Order of two Bloch levels at Γ in a simple cubic lattice with space group P4₂32

A particle in the infinite continuum has H = −∇² + V, with

V = 0.2 C₁ + 0.8 C₂ − 0.3 C₃
C₁ = cos(x + y) + cos(x − y) + cyclic
C₂ = sin x sin y sin z
C₃ = cos 2x cos y − cos 2x cos z + cyclic

Lengths are in units of a/2π and energies of (2πħ/a)²/2m, for a cube of side a. Reciprocal vectors G = (h, j, l) have integer entries, and |G|² = h² + j² + l².

At Bloch vector k = (0, 0, 0), sector A is odd under (x, y, z) → (x, −y, −z) and (y + π, −x + π, z + π). Sector B is odd under (−x + π, −z + π, −y + π) and (z + π, y + π, −x + π). Bound their lowest levels, E_A and E_B, and Δ = E_B − E_A. “+ cyclic” adds the two images, under x → y → z → x, of all the terms before it in its sum.

Bounds are rounded outwards (lower ones down, upper ones up). Percentages, and bounds on Δ for this V, come from the printed numbers.

Term by term V ≥ −(0.2×6 + 0.8×1 + 0.3×6) = −3.8, and subdividing the cell proves V ≥ v = −1.61.

Sector A has symmetrized waves of kinetic energy 1, 2, 2, …, of which 17 are needed.

function | kinetic energy t | mean square
f₁ = sin z | 1 | 1/2
f₂ = sin x sin y | 2 | 1/4
f₃ = cos x sin z − cos y sin z | 2 | 1/2
f₄ = cos x cos y sin z | 3 | 1/8
f₅ = sin 2x sin y − sin x sin 2y | 5 | 1/2
f₆ = cos 2x sin z + cos 2y sin z | 5 | 1/2
f₇ = cos x sin 2z + cos y sin 2z | 5 | 1/2
f₈ = sin 2x sin y cos z + sin x sin 2y cos z | 6 | 1/4
f₉ = cos 2x cos y sin z − cos x cos 2y sin z | 6 | 1/4
f₁₀ = sin x sin y cos 2z | 6 | 1/8
f₁₁ = sin 2x sin 2y | 8 | 1/4
f₁₂ = cos 2x sin 2z − cos 2y sin 2z | 8 | 1/2
f₁₃ = cos 2x cos 2y sin z | 9 | 1/8
f₁₄ = sin 2x sin y cos 2z − sin x sin 2y cos 2z | 9 | 1/4
f₁₅ = cos x sin 3z − cos y sin 3z | 10 | 1/2
f₁₆ = sin 3x sin y cos z − sin x sin 3y cos z | 11 | 1/4
f₁₇ = sin 3x sin 2y − sin 2x sin 3y | 13 | 1/2

C₁f₁ = 2 f₄ + f₇
C₂f₁ = (1/2) f₂ − (1/2) f₁₀
C₃f₁ = −(1/2) f₃ + f₉ − (1/2) f₁₂ + (1/2) f₁₅
Vf₁ = 0.4 f₂ + 0.15 f₃ + 0.4 f₄ + 0.2 f₇ − 0.3 f₉ − 0.4 f₁₀ + 0.15 f₁₂ − 0.15 f₁₅
C₁f₂ = f₈ + (1/2) f₁₁
C₂f₂ = (1/4) f₁ − (1/4) f₆ + (1/4) f₁₃
C₃f₂ = (1/4) f₅ + (1/2) f₁₄ − (1/2) f₁₆ + (1/4) f₁₇
Vf₂ = 0.2 f₁ − 0.075 f₅ − 0.2 f₆ + 0.2 f₈ + 0.1 f₁₁ + 0.2 f₁₃ − 0.15 f₁₄ + 0.15 f₁₆ − 0.075 f₁₇

So f₁ has energy θ = 1, and squared couplings (after normalization) w₂ = 0.4²/2 = 0.08, w₃ = 0.15² = 0.0225, w₄ = 0.4²/4 = 0.04, w₇ = 0.2² = 0.04, w₉ = 0.3²/2 = 0.045, w₁₀ = 0.4²/4 = 0.04, w₁₂ = 0.15² = 0.0225 and w₁₅ = 0.15² = 0.0225. Orthogonal to f₁ and f₂, H ≥ t + v ≥ 2 − 1.61 = 0.39. So E = 0.347 is a lower bound if the Schur complement of H − E on f₁ and f₂ is nonnegative. Each other function lowers that by at most the product of its couplings over t + v − E, which leaves 1/2 × [[a, b], [b, c]], with
a = 0.653 − 0.0225/0.043 − 0.04/1.043 − 0.04/3.043 − 0.085/4.043 − 0.0225/6.043 − 0.0225/8.043 ≥ 0.0507
c = 0.8265 − 0.045625/3.043 − 0.02/4.043 − 0.005/6.043 − 0.02125/7.043 − 0.01125/9.043 − 0.005625/11.043 ≥ 0.8009
b = 0.2
As a > 0 and ac ≥ b², E_A ≥ 0.347. From above, f₁ + u f₂ has energy (1 + 0.4 u + u²)/(1 + 0.5 u²), and u = −0.37 gives E_A ≤ 0.926.

Sector B starts at t = 1, 3, 5, …, of which eight are needed.

function | t | mean square
g₁ = cos x + cos y + cos z | 1 | 3/2
g₂ = cos x cos y cos z | 3 | 1/8
g₃ = cos 2x cos y + cos 2x cos z + cyclic | 5 | 3/2
g₄ = sin 2x sin y sin z + cyclic | 6 | 3/8
g₅ = cos 2x cos 2y cos z + cyclic | 9 | 3/8
g₆ = cos 3x cos y − cos 3x cos z + cyclic | 10 | 3/2
g₇ = sin 2x sin 2y sin 2z | 12 | 1/8
g₈ = cos 3x cos 2y cos z − cos 3x cos y cos 2z + cyclic | 14 | 3/4

C₁g₁ = 2 g₁ + 6 g₂ + g₃
C₂g₁ = (1/2) g₄
C₃g₁ = (1/2) g₆
Vg₁ = 0.4 g₁ + 1.2 g₂ + 0.2 g₃ + 0.4 g₄ − 0.15 g₆
C₁g₂ = (1/2) g₁ + (1/2) g₃ + (1/2) g₅
C₂g₂ = (1/8) g₇
C₃g₂ = −(1/4) g₆ + (1/4) g₈
Vg₂ = 0.1 g₁ + 0.1 g₃ + 0.1 g₅ + 0.075 g₆ + 0.1 g₇ − 0.075 g₈

Here θ = 1 + 0.4 = 1.4, and w₂ = 1.2²/12 = 0.12, w₃ = 0.2² = 0.04, w₄ = 0.4²/4 = 0.04 and w₆ = 0.15² = 0.0225. Keeping g₁ and g₂, with E = 1.301 below 5 − 1.61:
a = 0.099 − 0.04/2.089 − 0.04/3.089 − 0.0225/7.089 ≥ 0.0637
c = 1699/12000 − 0.01/2.089 − 0.0025/6.089 − 0.005625/7.089 − (1/1200)/9.089 − 0.0028125/11.089 ≥ 0.1352
|b| = |0.1 − 0.02/2.089 + 0.01125/7.089| ≤ 0.0921
As a > 0 and ac ≥ b², E_B ≥ 1.301. From above, g₁ + u g₂ has energy (1.4 + 0.2 u + 0.25 u²)/(1 + (1/12) u²), and u = −0.72 gives E_B ≤ 1.329.

So far 0.375 ≤ Δ ≤ 0.982, which already puts A lower. Now let P project on a sector's n functions of least kinetic energy, listed above or not. Ritz's upper bound ignores the rest. Schur's lower bound keeps the couplings to them, but lowers V to −1.61 among them. Aronszajn's lowers W = V + 1.61 ≥ 0 to WP(PWP)⁻¹PW, and also bounds the second level, which Temple's inequality needs.

sector | n | Ritz (upper) | Schur | Aronszajn | Temple | (upper − best lower)/splitting | time
A | 1 | 1.00 | 0.24 | 0.30 | no bound | 149% | 3 ms
A | 3 | 0.91 | 0.75 | 0.77 | 0.43 | 30% | 4 ms
A | 7 | 0.869 | 0.830 | 0.832 | 0.670 | 7.9% | 4 ms
A | 16 | 0.8446 | 0.8401 | 0.8402 | 0.8037 | 0.94% | 5 ms
A | 38 | 0.840776 | 0.840756 | 0.840756 | 0.840365 | 0.0043% | 7 ms
A | 87 | 0.84075798 | 0.84075790 | 0.84075790 | 0.84075562 | 1.7×10⁻⁵% | 20 ms
B | 1 | 1.40 | 1.03 | 1.06 | 0.75 | 72% | 5 ms
B | 3 | 1.325 | 1.304 | 1.305 | 1.274 | 4.3% | 4 ms
B | 7 | 1.31086 | 1.31063 | 1.31063 | 1.30951 | 0.049% | 4 ms
B | 16 | 1.3106707 | 1.3106633 | 1.3106634 | 1.3105881 | 0.0016% | 4 ms

Hence 0.46990542 ≤ Δ ≤ 0.46991280, and A is lower. Among all the levels at this k (uncertified), E_A is shared by bands 4 to 6 and E_B is band 7.

First-order perturbation theory gives Δ = 0.4. Second order gives 1 − 0.1025/1 − 0.04/2 − 0.04/4 − 0.085/5 − 0.0225/7 − 0.0225/9 ≈ 0.8448 for A, which is provably too high, by about 0.86% of |Δ|. For B it gives 1.4 − 0.12/2 − 0.04/4 − 0.04/5 − 0.0225/9 ≈ 1.3195, which is provably too high, by about 1.9% of |Δ|.

With λV in place of V, the two unrounded second-order sums predict Δ ≈ 0.4 λ + 0.07471 λ².

λ | predicted | certified Δ
−1 | −0.325 | [−0.338, −0.337]
0.25 | 0.105 | [0.104, 0.105]
0.5 | 0.219 | [0.218, 0.219]
1 | 0.475 | [0.469, 0.470]
2 | 1.10 | [1.01, 1.02]
4 | 2.80 | [2.08, 2.09]